Two qubits with antisymmetric exchange, and one mode with bond coupling

With Pauli matrices X, Y, Z and an untruncated oscillator a, in units of a's quantum,
H = 1.5(Z₁ + Z₂) + X₁Z₂ − Z₁X₂ + a†a + 0.3(X₁Z₂ − Z₁X₂)(a + a†).
Bound the ground energy E from below, by sums of squares and by constraints on the ground state's moments.

Bounds are rounded outwards (lower ones down, upper ones up). Gaps and percentages come from the printed numbers.

H is real. A Ritz state with up to 8 quanta gives E ≤ −3.75586885, which is S ≈ 0.150 below the uncoupled level at −3.606. Dropping the square A†A with A = 0.3(X₁Z₂ − Z₁X₂) + a leaves −0.18 + 1.5(Z₁ + Z₂) + X₁Z₂ − Z₁X₂ + 0.18Y₁Y₂, so E ≥ −3.8468, a gap of 0.61 S.

Any other squares A†A may be dropped too, if what remains acts on the qubits alone. Letting A combine a, a† and qubit operators of the same symmetry gives −3.75643, closing 99% of that gap. Further terms in A, the best pair first, with the runners-up in brackets:
Y₁Y₂a and Y₁Y₂a†: −3.755885, 99.98% closed (in their place, the pair with X₁Z₂a would reach about −3.755957 and that with Z₁X₂a −3.755957).

Pruned and rounded, such a certificate is H = R + Σ Qᵢⱼvᵢ†vⱼ, with Q positive semidefinite and given by its lower triangle:
v = (X₁, X₂, iX₁Y₂, iY₁Z₂, Z₁X₂, iZ₁Y₂, a, Y₁Y₂a, Y₁Y₂a†),
Q = [0.453; −0.41, 0.449; 0.513, −0.5, 0.622; 0.44, −0.41, 0.5, 0.431; −0.627, 0.75, −0.776, −0.641, 1.333; 0.406, −0.444, 0.5, 0.406, −0.75, 0.449; −0.094, −0.092, 0, −0.067, −0.3, 0.113, 0.503; 0.022, 0.024, 0.107, −0.002, 0.154, −0.004, 0, 0.477; −0.091, 0.091, −0.107, −0.09, 0.146, −0.09, 0, 0, 0.02].
Expanding reproduces H's terms with oscillators, here up to adjoints:
X₁Z₂a: 0.154 + 0.146 = 0.3
Z₁X₂a: −0.3
a†a: 0.503 + 0.477 + 0.02 = 1
X₁a: −0.094 + 0.004 + 0.09 = 0
Z₁a: 0.107 − 0.107 = 0
X₂a: −0.092 + 0.002 + 0.09 = 0
iY₁Z₂a: 0.024 − 0.091 + 0.067 = 0
iZ₁Y₂a: 0.022 + 0.091 − 0.113 = 0
What remains is R = −3.757 + 0.008(X₁X₂ + Y₁Y₂ − Z₁Z₂), whose lowest eigenvalue gives E ≥ −3.765. This short version closes 90% of the first gap.

Allowing every A that is linear in the oscillator is the same as minimizing ⟨H⟩ over moments of degree 2 with all ⟨A†A⟩ ≥ 0, and gives −3.75586889. An eigenstate also has ⟨[H, O]⟩ = 0.
A ground state has ⟨O†[H, O]⟩ ≥ 0 as well, since O cannot lower its energy. One case limits the fourth moment:
O = a²: ⟨0.6(X₁Z₂a†²a − Z₁X₂a†²a) + 2a†²a²⟩ ≤ 0.

In the table O runs over the products whose commutator fits the degree, and ⟨Oᵢ†[H, Oⱼ]⟩ is a positive matrix. A row keeps the bound from a subset of its constraints if that came out higher.
constraints | moments | lower bound | gap/S | time
degree 2: squares | 51 | −3.75586889 | 2.7e-7 | 20 ms
and [H, O] | 51 | −3.75586887* | 1.3e-7 | 20 ms
and O†[H, O] | 51 | −3.75586887* | 1.3e-7 | 50 ms
degree 4: squares alone | 125 | −3.75586889 | 2.7e-7 | 40 ms
and O†[H, O] for O = a² | 125 | −3.75586888 | 2.0e-7 | 50 ms
and [H, O] | 125 | −3.75586887* | 1.3e-7 | 60 ms
and O†[H, O] | 125 | −3.75586887* | 1.3e-7 | 0.2 s
*Proved, but the solver was too inaccurate to tell whether these constraints give more.
Squares of degree 4 alone gain nothing, as their quartic terms cannot cancel. The solver's residuals are bounded with the ground state's ‖aᵏψ‖ ≤ 0.6ᵏ, which follows from taking those powers for O. Maximizing ⟨H⟩ under the last row's constraints gives E ≤ −3.7558688 with no trial state.

With ⟨H⟩ held below the Ritz bound, the sixth row encloses these moments of the equal mixture of ground states:
moment | first row's optimum (uncertified) | proved
⟨Z₁⟩ | −0.777 | [−0.7771, −0.7770]
⟨Z₂⟩ | −0.777 | [−0.7771, −0.7770]
⟨X₁Z₂⟩ | −0.621 | [−0.6214, −0.6213]
⟨Z₁X₂⟩ | 0.621 | [0.6213, 0.6214]
⟨X₁Z₂a⟩ | −0.272 | [−0.2722, −0.2721]
⟨Z₁X₂a⟩ | 0.272 | [0.2721, 0.2722]
⟨a²⟩ | 0.163 | [0.1633, 0.1634]
⟨a†a⟩ | 0.145 | [0.1446, 0.1447]